Which solvable potential comes closest to a Coulomb potential with an exponential well?

In the continuum in three dimensions, H = −½∇² + V(r) in atomic units, with V(r) = −1/r − 2e^(−0.25r). With n radial nodes, bound the levels (n = 0, ℓ = 0), (n = 1, ℓ = 0), (n = 0, ℓ = 2) and (n = 1, ℓ = 1) by pointwise comparison with solvable potentials. Errors, in brackets, are relative to the binding energy.

Bounds are rounded outwards (lower ones down, upper ones up). Errors and the gap come from the printed numbers.

Let U be V plus the centrifugal term. If U − W ≥ c everywhere, min–max puts each level above c plus W's level, and U − W ≤ c puts it below. Each c is proved in interval arithmetic, for rounded parameters. Only some of the forms tried are listed. On each side the last is the best, leaving aside any that barely improves on a simpler one. Errors are measured from the middle of the node count's interval.

For n = 0, ℓ = 0, U = −1/r − 2e^(−0.25r), and a validated node count gives −1.9825 < E < −1.9824.
- The Coulomb form, W = ½[s(s − 1)/r² − b/r], has the level ½[−b²/(2n + 2s)²]. With s = 1 and b = 2.51: W = −1.255/r and U − W ≥ −1.319, tightest at r ≈ 0.79. Adding ½[−(2.51/2)²] ≈ −0.788 gives E ≥ −2.11 (6.4%).
- From below, the search found no gain from moving s away from 1 in the Coulomb form.
- Kratzer, with s = 1.83 and b = 6.67: W = 0.75945/r² − 3.335/r and U − W ≤ 0.108, tightest at r ≈ 0.72 and 16. Adding ½[−(6.67/3.66)²] ≈ −1.661 gives E ≤ −1.55 (22%).
- The trigonometric Rosen–Morse form, W = ½[s(s − 1)α²/sin²(αr) − bα cot(αr)], has the level ½[−b²/(2n + 2s)² + α²(n + s)²] inside a wall at π/α. With α = 0.78, s = 1.03 and b = 2.25: W = 0.00939978/sin²(0.78r) − 0.8775 cot(0.78r) and U − W ≤ −1.68, tightest at r ≈ 0.30 and 1.4. Adding ½[0.8034² − (2.25/2.06)²] ≈ −0.2738 gives E ≤ −1.953 (1.5%).
The gap is 7.9%. This is how far the two best curves lie from U:
r | 0.23 | 0.52 | 1 | 1.7 | 2.6
probability inside r | 2% | 15% | 49% | 85% | 98%
Coulomb, below | 0.539 | 0.053 | 0.016 | 0.161 | 0.373
trigonometric Rosen–Morse, above | 0.013 | 0.016 | 0.010 | 0.007 | 0.192

For n = 1, ℓ = 0, U = −1/r − 2e^(−0.25r), and a validated node count gives −0.9728 < E < −0.9727.
- Coulomb, with s = 1 and b = 4.23: W = −2.115/r and U − W ≥ −0.657, tightest at r ≈ 1.9. Adding ½[−(4.23/4)²] ≈ −0.5592 gives E ≥ −1.217 (25%).
- The Pöschl–Teller form, W = ½[α²s(s − 1)/sinh²(αr) − α²b(b + 1) sech²(αr)], has the level ½[−α²(b − s − 2n)²] if b > s + 2n. With α = 0.66, s = 0.65 and b = 3.32: W = −0.0495495/sinh²(0.66r) − 3.12377472 sech²(0.66r) and U − W ≥ −1.0499, tightest at r ≈ 0.23 and 2.8. Adding ½[−(0.66·0.67)²] ≈ −0.0978 gives E ≥ −1.148 (18%).
- Kratzer, with s = 2.78 and b = 10.1: W = 2.4742/r² − 5.05/r and U − W ≤ 0.2259, tightest at r ≈ 1.5 and 12. Adding ½[−(10.1/7.56)²] ≈ −0.8924 gives E ≤ −0.666 (32%).
- Pöschl–Teller, with α = 0.23, s = 1 and b = 8.19: W = −1.990788345 sech²(0.23r) and U − W ≤ 0.001, tightest at r ≈ 3.0 and ∞. Adding ½[−(0.23·5.19)²] ≈ −0.7125 gives E ≤ −0.711 (27%).
- Trigonometric Rosen–Morse, with α = 0.45, s = 1.14 and b = 2.97: W = 0.0161595/sin²(0.45r) − 0.66825 cot(0.45r) and U − W ≤ −1.1378, tightest at r ≈ 0.37 and 3.4. Adding ½[0.963² − (2.97/4.28)²] ≈ 0.2229 gives E ≤ −0.914 (6.0%).

For n = 0, ℓ = 2, U = −1/r − 2e^(−0.25r) + 3/r², and a validated node count gives −0.71884 < E < −0.71883.
- Coulomb, with s = 3 and b = 6.1: W = 3/r² − 3.05/r and U − W ≥ −0.2618, tightest at r ≈ 2.9. Adding ½[−(6.1/6)²] ≈ −0.5168 gives E ≥ −0.779 (8.4%).
- Pöschl–Teller, with α = 0.27, s = 2.5 and b = 5.54: W = 0.1366875/sinh²(0.27r) − 1.32064182 sech²(0.27r) and U − W ≥ −0.38928, tightest at r ≈ 1.9 and 4.2. Adding ½[−(0.27·3.04)²] ≈ −0.33686 gives E ≥ −0.7262 (1.0%).
- Pöschl–Teller, with α = 0.22, s = 3 and b = 8.26: W = 0.1452/sinh²(0.22r) − 1.85099992 sech²(0.22r) and U − W ≤ 0.0023, tightest at r ≈ 3.3 and ∞. Adding ½[−(0.22·5.26)²] ≈ −0.6696 gives E ≤ −0.667 (7.2%).
- Kratzer, with s = 4.46 and b = 12.8: W = 7.7158/r² − 6.4/r and U − W ≤ 0.3353, tightest at r ≈ 2.6. Adding ½[−(12.8/8.92)²] ≈ −1.0296 gives E ≤ −0.694 (3.5%).
- Trigonometric Rosen–Morse, with α = 0.21, s = 3.6 and b = 7.33: W = 0.206388/sin²(0.21r) − 0.76965 cot(0.21r) and U − W ≤ −0.4805, tightest at r ≈ 2.0 and 4.1. Adding ½[0.756² − (7.33/7.2)²] ≈ −0.23245 gives E ≤ −0.7129 (0.83%).

For n = 1, ℓ = 1, U = −1/r − 2e^(−0.25r) + 1/r², and a validated node count gives −0.6038 < E < −0.6037.
- Coulomb, with s = 2 and b = 6.14: W = 1/r² − 3.07/r and U − W ≥ −0.255, tightest at r ≈ 2.9. Adding ½[−(6.14/6)²] ≈ −0.5236 gives E ≥ −0.779 (29%).
- Pöschl–Teller, with α = 0.29, s = 1.5 and b = 5.77: W = 0.0315375/sinh²(0.29r) − 1.642594945 sech²(0.29r) and U − W ≥ −0.4162, tightest at r ≈ 1.1 and 4.9. Adding ½[−(0.29·2.27)²] ≈ −0.2167 gives E ≥ −0.633 (4.8%).
- Pöschl–Teller, with α = 0.2, s = 2 and b = 8.84: W = 0.04/sinh²(0.2r) − 1.739712 sech²(0.2r) and U − W ≤ 0.0001, tightest at r ≈ 3.8 and ∞. Adding ½[−(0.2·4.84)²] ≈ −0.4685 gives E ≤ −0.468 (22%).
- Kratzer, with s = 3.59 and b = 11.6: W = 4.64905/r² − 5.8/r and U − W ≤ 0.2794, tightest at r ≈ 2.1 and 10. Adding ½[−(11.6/9.18)²] ≈ −0.79836 gives E ≤ −0.518 (14%).
- Trigonometric Rosen–Morse, with α = 0.23, s = 2.53 and b = 6.04: W = 0.102385305/sin²(0.23r) − 0.6946 cot(0.23r) and U − W ≤ −0.545, tightest at r ≈ 1.2 and 5.0. Adding ½[0.8119² − (6.04/7.06)²] ≈ −0.0364 gives E ≤ −0.581 (3.8%).

By these comparisons, the step from (n = 1, ℓ = 0) up to (n = 0, ℓ = 2) is between 0.18 and 0.44, which proves their order.